The best order of 7 unequal parallel dipoles on a ring

7 classical particles move on a circle of radius 1: 2 of kind A (moment q = 2), 1 of kind B (moment q = 3), 2 of kind C (moment q = 4) and 2 of kind D (moment q = 9). A pair at chord distance r adds qq′/r³. Find the order in the ground state, and enclose its energy E₀.

Bounds, including the cost of other orders, are rounded outwards (lower ones down, upper ones up), and the closest rival's energy down and its slack up. Percentages come from the printed bounds.

Clusters first. Each pair is best off diametrically opposite, which gives AA 1 × 0.5, AB 2 × 0.75, AC 4 × 1, AD 4 × 2.25, BC 2 × 1.5, BD 2 × 3.375, CC 1 × 2, CD 4 × 4.5, DD 1 × 10.125. So E₀ ≥ 54.875. The sum of a triple's three such pair energies has the minimum (certified as below) AAB 3.057 (×1), AAC 3.771 (×2), AAD 7.112 (×2), ABC 4.918 (×4), ABD 9.156 (×4), ACC 6.013 (×2), ACD 11.110 (×8), ADD 20.233 (×2), BCC 7.667 (×1), BCD 13.866 (×4), BDD 24.481 (×1), CCD 16.481 (×2), CDD 28.496 (×2). Each pair lies in 5 triples, and dividing the total by 5 gives E₀ ≥ 80.01. The 35 clusters of 4, divided by 10, give 110.21. The 21 clusters of 5, divided by 10, give 146.75.

In a fixed cyclic order a pair's angle θ stays between 0 and 2π, and with r = 2 sin(θ/2) its energy has a second derivative of at least (3/32)qq′. Under shifts δ with Σqδ = 0, the pairs' Taylor terms ½ × (3/32)qq′(δ − δ′)² add up to (99/64)Σqδ², as Σq = 33. So trial angles with net torques G (per radian) bound their whole order by E ≥ E_trial − Σ (16/99)G²/q. Take ACCBDAD at 0, 43.5, 93.9, 141.4, 199.2, 253.1, 307 degrees. For each later particle, a row gives the distance, the pair energy and the torque on that particle, each calculated from the angles.
A₁ | 0.741, 19.6532, 73.892 | 1.462, 2.5626, 3.591 | 1.888, 0.8921, 0.469 | 1.972, 2.3472, −0.596 | 1.607, 0.9644, −1.072 | 0.892, 25.328, −76.2
C₂ | 0.852, 25.9105, 82.594 | 1.508, 3.4974, 4.568 | 1.955, 4.8165, 1.555 | 1.934, 1.1065, −0.439 | 1.492, 10.8367, −14.508
C₃ | 0.805, 22.9612, 78.275 | 1.59, 8.9578, 10.255 | 1.967, 1.051, 0.289 | 1.917, 5.109, −2.277
B₄ | 0.967, 29.9, 81.246 | 1.655, 1.3233, 1.346 | 1.984, 3.4561, 0.655
D₅ | 0.906, 24.17, 71.308 | 1.616, 19.1945, 20.995
A₆ | 0.906, 24.17, 71.308
particle | G | slack
A₁ | −0.084 | 0.000570
C₂ | 0.122 | 0.000601
C₃ | −0.357 | 0.00515
B₄ | 0.065 | 0.000228
D₅ | 0.157 | 0.000443
A₆ | 0.124 | 0.00124
D₇ | −0.027 | 1.31×10⁻⁵
The rows' pair energies sum to 51.7475 + 46.1676 + 38.079 + 34.6794 + 43.3645 + 24.17. The minimum for ACCBDAD is therefore in [238.1997, 238.2080].

trial for ACCBDAD | lower | upper | gap/E₀
equal spacing | −267 | 246 | 215%
equilibrium rounded to 5° | 67 | 241 | 73%
equilibrium rounded to 1° | 234.5 | 238.3 | 1.6%
equilibrium rounded to 0.1° | 238.1997 | 238.2080 | 0.0035%
Measured from the final upper bound, the cluster bounds leave 77%, 66%, 54% and 38%.

The closest rival, ACCADBD, taken at 0, 43.5, 93.8, 137.2, 190.2, 248.6, 307, has the torques 0.0044, −0.2219, −0.5405, 0.6869, −0.3754, 0.0025, 0.444, so it can't go below its energy less its slack, 238.799 − 0.058 = 238.741. Certifying all 48 orders (up to rotation and reflection) at their equilibria, in interval arithmetic, took 0.09 s. The table has the lowest 14 and the highest two.
rank | order | spacings, each to the nearest degree | E, at least
1 | ACCBDAD | 44, 50, 48, 58, 54, 54, 53 | 238.2078
2 | ACCADBD | 43, 50, 43, 53, 58, 58, 53 | 238.799
3 | ACBDACD | 43, 47, 58, 53, 44, 62, 53 | 238.844
4 | ACBDCAD | 43, 47, 58, 62, 44, 53, 53 | 238.860
5 | ACADBCD | 43, 43, 53, 58, 48, 62, 53 | 238.912
6 | ACBCDAD | 43, 47, 47, 62, 54, 54, 53 | 238.921
7 | ABDACCD | 41, 58, 53, 44, 51, 62, 53 | 239.094
8 | ABDCCAD | 41, 58, 62, 51, 43, 53, 53 | 239.111
9 | ABCCDAD | 40, 47, 51, 62, 54, 54, 53 | 239.29
10 | AADBCCD | 37, 53, 58, 48, 51, 62, 53 | 239.44
11 | ACBDADC | 43, 47, 58, 54, 54, 61, 43 | 239.71
12 | ABCDACD | 40, 47, 61, 53, 44, 61, 53 | 239.80
13 | ABCDCAD | 40, 47, 61, 62, 44, 53, 53 | 239.84
14 | AADCBCD | 37, 53, 61, 47, 47, 61, 53 | 240.02
47 | ABACDDC | 39, 39, 43, 61, 74, 61, 43 | 246.93
48 | AABCDDC | 36, 39, 47, 61, 74, 61, 42 | 247.61
The first equilibrium's energy is at most 238.2079. So 238.2078 ≤ E₀ ≤ 238.2079, and the ground state is ACCBDAD. Any inequivalent order costs at least 0.59 more, about 0.25% of E₀.